Order of two Bloch levels at Γ in a body-centred cubic lattice with space group Ia3̄d

A particle in the infinite continuum has H = −∇² + V, with

V = −2.5 C₁ + 0.6 C₂
C₁ = sin 2x cos y sin z + cyclic
C₂ = cos 4x cos 2y − cos 4x cos 2z + cyclic

Lengths are in units of a/2π and energies of (2πħ/a)²/2m, for a cube of side a. Reciprocal vectors G = (h, j, l) have integer entries with h + j + l even, and |G|² = h² + j² + l².

At Bloch vector k = (0, 0, 0), sector A is odd under (x, y, z) → (−y + 3π/2, −x + π/2, z + π/2), (x, y + π, −z) and (x + π/2, z + π/2, y + π/2). Sector B is even under (−x, y, z + π), and odd under (y + π/2, x + π/2, z + π/2) and (x, y + π, −z). Bound their lowest levels, E_A and E_B, and Δ = E_B − E_A. “+ cyclic” adds the two images, under x → y → z → x, of all the terms before it in its sum.

Bounds are rounded outwards (lower ones down, upper ones up). Percentages and bounds on Δ come from the printed numbers.

Term by term V ≥ −(2.5×3 + 0.6×6) = −11.1, and subdividing the cell proves V ≥ v = −4.91.

Sector A has symmetrized waves of kinetic energy 2, 10, 12, …, of which 17 are needed.

function | kinetic energy t | mean square
f₁ = sin(x + y) + sin(x − y) + cyclic | 2 | 3
f₂ = sin 3x cos y − cos 3x sin z + cyclic | 10 | 3/2
f₃ = sin 2x sin 2y sin 2z | 12 | 1/8
f₄ = cos 3x cos 2y sin z + sin 3x cos y cos 2z + cyclic | 14 | 3/4
f₅ = cos 4x sin y cos z + cyclic | 18 | 3/8
f₆ = sin(3x + 3y) + sin(3x − 3y) + cyclic | 18 | 3
f₇ = sin 5x cos y + cos 5x sin z + cyclic | 26 | 3/2
f₈ = cos 4x sin 3y cos z − cos 4x sin y cos 3z + cyclic | 26 | 3/4
f₉ = cos 5x cos 2y sin z − sin 5x cos y cos 2z + cyclic | 30 | 3/4
f₁₀ = sin 5x cos 3y − cos 5x sin 3z + cyclic | 34 | 3/2
f₁₁ = cos 4x sin 3y cos 3z + cyclic | 34 | 3/8
f₁₂ = sin 5x cos 3y cos 2z + cos 5x cos 2y sin 3z + cyclic | 38 | 3/4
f₁₃ = cos 5x cos 4y sin z + sin 5x cos y cos 4z + cyclic | 42 | 3/4
f₁₄ = sin 7x cos y − cos 7x sin z + cyclic | 50 | 3/2
f₁₅ = sin(5x + 5y) + sin(5x − 5y) + cyclic | 50 | 3
f₁₆ = cos 7x cos 2y sin z + sin 7x cos y cos 2z + cyclic | 54 | 3/4
f₁₇ = sin 7x cos 3y + cos 7x sin 3z + cyclic | 58 | 3/2

C₁f₁ = (1/2) f₁ + (1/2) f₂ + (3/2) f₃ − (1/2) f₄
C₂f₁ = −(1/2) f₂ + f₄ − 2 f₅ − (1/2) f₆ + (1/2) f₇ + f₈ + f₉ + (1/2) f₁₀
Vf₁ = −1.25 f₁ − 1.55 f₂ − 3.75 f₃ + 1.85 f₄ − 1.2 f₅ − 0.3 f₆ + 0.3 f₇ + 0.6 f₈ + 0.6 f₉ + 0.3 f₁₀
C₁f₂ = (1/4) f₁ + (3/2) f₃ + (1/4) f₄ − (1/2) f₅ − (1/4) f₇ − (1/4) f₈ − (1/4) f₉
C₂f₂ = −(1/4) f₁ + (1/2) f₂ + f₅ − (1/4) f₇ − (1/2) f₈ − (1/4) f₁₀ − f₁₁ + (1/2) f₁₂ + (1/2) f₁₃ + (1/4) f₁₄ − (1/4) f₁₅ − (1/2) f₁₆ + (1/4) f₁₇
Vf₂ = −0.775 f₁ + 0.3 f₂ − 3.75 f₃ − 0.625 f₄ + 1.85 f₅ + 0.475 f₇ + 0.325 f₈ + 0.625 f₉ − 0.15 f₁₀ − 0.6 f₁₁ + 0.3 f₁₂ + 0.3 f₁₃ + 0.15 f₁₄ − 0.15 f₁₅ − 0.3 f₁₆ + 0.15 f₁₇

So f₁ has energy θ = 2 − 1.25 = 0.75, and squared couplings (after normalization) w₂ = 1.55²/2 = 1.20125, w₃ = 3.75²/24 = 0.5859375, w₄ = 1.85²/4 = 0.855625, w₅ = 1.2²/8 = 0.18, w₆ = 0.3² = 0.09, w₇ = 0.3²/2 = 0.045, w₈ = 0.6²/4 = 0.09, w₉ = 0.6²/4 = 0.09 and w₁₀ = 0.3²/2 = 0.045. Orthogonal to f₁ and f₂, H ≥ t + v ≥ 12 − 4.91 = 7.09. So E = 0.392 is a lower bound if the Schur complement of H − E on f₁ and f₂ is nonnegative. Each other function lowers that by at most the product of its couplings over t + v − E, which leaves 3 × [[a, b], [b, c]], with
a = 0.358 − 0.5859375/6.698 − 0.855625/8.698 − 0.27/12.698 − 0.135/20.698 − 0.09/24.698 − 0.045/28.698 ≥ 0.1391
c = 4.954 − 0.5859375/6.698 − (25/256)/8.698 − 0.4278125/12.698 − (891/6400)/20.698 − (25/256)/24.698 − 0.05625/28.698 − 0.0225/32.698 − 0.0225/36.698 − 0.03375/44.698 − 0.0225/48.698 − 0.01125/52.698 ≥ 4.8062
|b| = |−0.775 − 0.5859375/6.698 + 0.2890625/8.698 + 0.2775/12.698 − 0.12/20.698 − 0.09375/24.698 + 0.0225/28.698| ≤ 0.8163
As a > 0 and ac ≥ b², E_A ≥ 0.392. From above, f₁ + u f₂ has energy (0.75 − 1.55 u + 5.15 u²)/(1 + 0.5 u²), and u = 0.16 gives E_A ≤ 0.626.

Sector B starts at t = 2, 4, 6, …, of which 18 are needed.

function | t | mean square
g₁ = cos x sin y | 2 | 1/4
g₂ = sin 2z | 4 | 1/2
g₃ = sin 2x cos y cos z + sin x sin 2y sin z | 6 | 1/4
g₄ = cos 2x sin 2z − cos 2y sin 2z | 8 | 1/2
g₅ = cos 3x sin y − cos x sin 3y | 10 | 1/2
g₆ = cos 2x cos 2y sin 2z | 12 | 1/8
g₇ = sin 3x sin 2y sin z − sin 2x cos 3y cos z | 14 | 1/4
g₈ = cos 3x sin y cos 2z + cos x sin 3y cos 2z | 14 | 1/4
g₉ = sin 2x cos y cos 3z − sin x sin 2y sin 3z | 14 | 1/4
g₁₀ = cos 3x sin 3y | 18 | 1/4
g₁₁ = cos x sin y cos 4z | 18 | 1/8
g₁₂ = cos 4x cos 2y sin 2z − cos 2x cos 4y sin 2z | 24 | 1/4
g₁₃ = cos 5x sin y + cos x sin 5y | 26 | 1/2
g₁₄ = cos 3x sin y cos 4z − cos x sin 3y cos 4z | 26 | 1/4
g₁₅ = cos 5x sin y cos 2z − cos x sin 5y cos 2z | 30 | 1/4
g₁₆ = cos 4x sin 4z − cos 4y sin 4z | 32 | 1/2
g₁₇ = cos 5x sin 3y − cos 3x sin 5y | 34 | 1/2
g₁₈ = cos 2x sin 6z − cos 2y sin 6z | 40 | 1/2

C₁g₁ = (1/4) g₂ + (1/4) g₃ + (1/4) g₄ − (1/4) g₆ + (1/4) g₇
C₂g₁ = −(1/4) g₅ − (1/2) g₈ + (1/2) g₁₀ + g₁₁ − (1/4) g₁₃ + (1/2) g₁₄ − (1/2) g₁₅ + (1/4) g₁₇
Vg₁ = −0.625 g₂ − 0.625 g₃ − 0.625 g₄ − 0.15 g₅ + 0.625 g₆ − 0.625 g₇ − 0.3 g₈ + 0.3 g₁₀ + 0.6 g₁₁ − 0.15 g₁₃ + 0.3 g₁₄ − 0.3 g₁₅ + 0.15 g₁₇
C₁g₂ = (1/2) g₁ + (1/2) g₃ − (1/2) g₉ − (1/2) g₁₁
C₂g₂ = −(1/2) g₄ + g₁₂ − (1/2) g₁₆ + (1/2) g₁₈
Vg₂ = −1.25 g₁ − 1.25 g₃ − 0.3 g₄ + 1.25 g₉ + 1.25 g₁₁ + 0.6 g₁₂ − 0.3 g₁₆ + 0.3 g₁₈

Here θ = 2, and w₂ = 0.625²×2 = 0.78125, w₃ = 0.625² = 0.390625, w₄ = 0.625²×2 = 0.78125, w₅ = 0.15²×2 = 0.045, w₆ = 0.625²/2 = 0.1953125, w₇ = 0.625² = 0.390625, w₈ = 0.3² = 0.09, w₁₀ = 0.3² = 0.09, w₁₁ = 0.6²/2 = 0.18, w₁₃ = 0.15²×2 = 0.045, w₁₄ = 0.3² = 0.09, w₁₅ = 0.3² = 0.09 and w₁₇ = 0.15²×2 = 0.045. Keeping g₁ and g₂, with E = 0.2 below 6 − 4.91:
a = 1.8 − 0.390625/0.89 − 0.78125/2.89 − 0.045/4.89 − 0.1953125/6.89 − 0.480625/8.89 − 0.27/12.89 − 0.135/20.89 − 0.09/24.89 − 0.045/28.89 ≥ 0.966
c = 7.6 − 1.5625/0.89 − 0.18/2.89 − 1.5625/8.89 − 0.78125/12.89 − 0.36/18.89 − 0.18/26.89 − 0.18/34.89 ≥ 5.514
|b| = |−1.25 − 0.78125/0.89 − 0.375/2.89 − 0.375/12.89| ≤ 2.287
As a > 0 and ac ≥ b², E_B ≥ 0.2. From above, g₁ + u g₂ has energy (2 − 2.5 u + 8 u²)/(1 + 2 u²), and u = 0.27 gives E_B ≤ 1.67.

So far −0.426 ≤ Δ ≤ 1.278, which leaves the order open. Now let P project on a sector's n functions of least kinetic energy, listed above or not. Ritz's upper bound ignores the rest. Schur's lower bound keeps the couplings to them, but lowers V to −4.91 among them. Aronszajn's lowers W = V + 4.91 ≥ 0 to WP(PWP)⁻¹PW, and also bounds the second level, which Temple's inequality needs.

sector | n | Ritz (upper) | Schur | Aronszajn | Temple | (upper − best lower)/splitting | time
A | 1 | 0.75 | 0.28 | 0.33 | 0.08 | 55% | 5 ms
A | 3 | 0.56 | 0.44 | 0.44 | 0.40 | 16% | 4 ms
A | 8 | 0.4769 | 0.4669 | 0.4672 | 0.4485 | 1.3% | 4 ms
A | 19 | 0.46843 | 0.46831 | 0.46831 | 0.46777 | 0.016% | 7 ms
A | 42 | 0.46832274 | 0.46832229 | 0.46832230 | 0.46831830 | 5.7×10⁻⁵% | 8 ms
B | 1 | 2.00 | −1.20 | −1.02 | no bound | 394% | 3 ms
B | 3 | 1.47 | 0.98 | 1.03 | 0.20 | 57% | 2 ms
B | 9 | 1.294 | 1.216 | 1.220 | 0.884 | 9.6% | 3 ms
B | 20 | 1.2417 | 1.2342 | 1.2343 | 1.1670 | 0.96% | 4 ms
B | 44 | 1.23540 | 1.23527 | 1.23527 | 1.23321 | 0.017% | 9 ms
B | 99 | 1.2352886 | 1.2352875 | 1.2352875 | 1.2352562 | 0.00014% | 21 ms

Hence 0.76696476 ≤ Δ ≤ 0.76696630, and A is lower. Among all the levels at this k (uncertified), E_A is band 2 and E_B is shared by bands 6 to 8.

First-order perturbation theory gives Δ = 1.25. Second order gives 0.75 − 1.20125/8 − 0.5859375/10 − 0.855625/12 − 0.27/16 − 0.135/24 − 0.09/28 − 0.045/32 ≈ 0.443 for A, which is provably too low, by about 3.3% of |Δ|. For B it gives 2 − 0.78125/2 − 0.390625/4 − 0.78125/6 − 0.045/8 − 0.1953125/10 − 0.480625/12 − 0.27/16 − 0.135/24 − 0.09/28 − 0.045/32 ≈ 1.289, which is provably too high, by about 7.0% of |Δ|.

Against E_B ≈ 1.2353, at n = 9 the Ritz value, 1.2937, is 0.0584 too high and the Schur bound, 1.2162, is 0.0191 too low. The omitted part of the state has mean kinetic energy 20 and mean potential −0.7 (uncertified), where the bound assumes −4.91. Giving every omitted function the least of their kinetic energies, 18, makes the Schur bound 1.2007, which multiplies its error by 1.8. Using the floor −11.1 instead makes the Schur bound 1.1442, which multiplies its error by 4.8.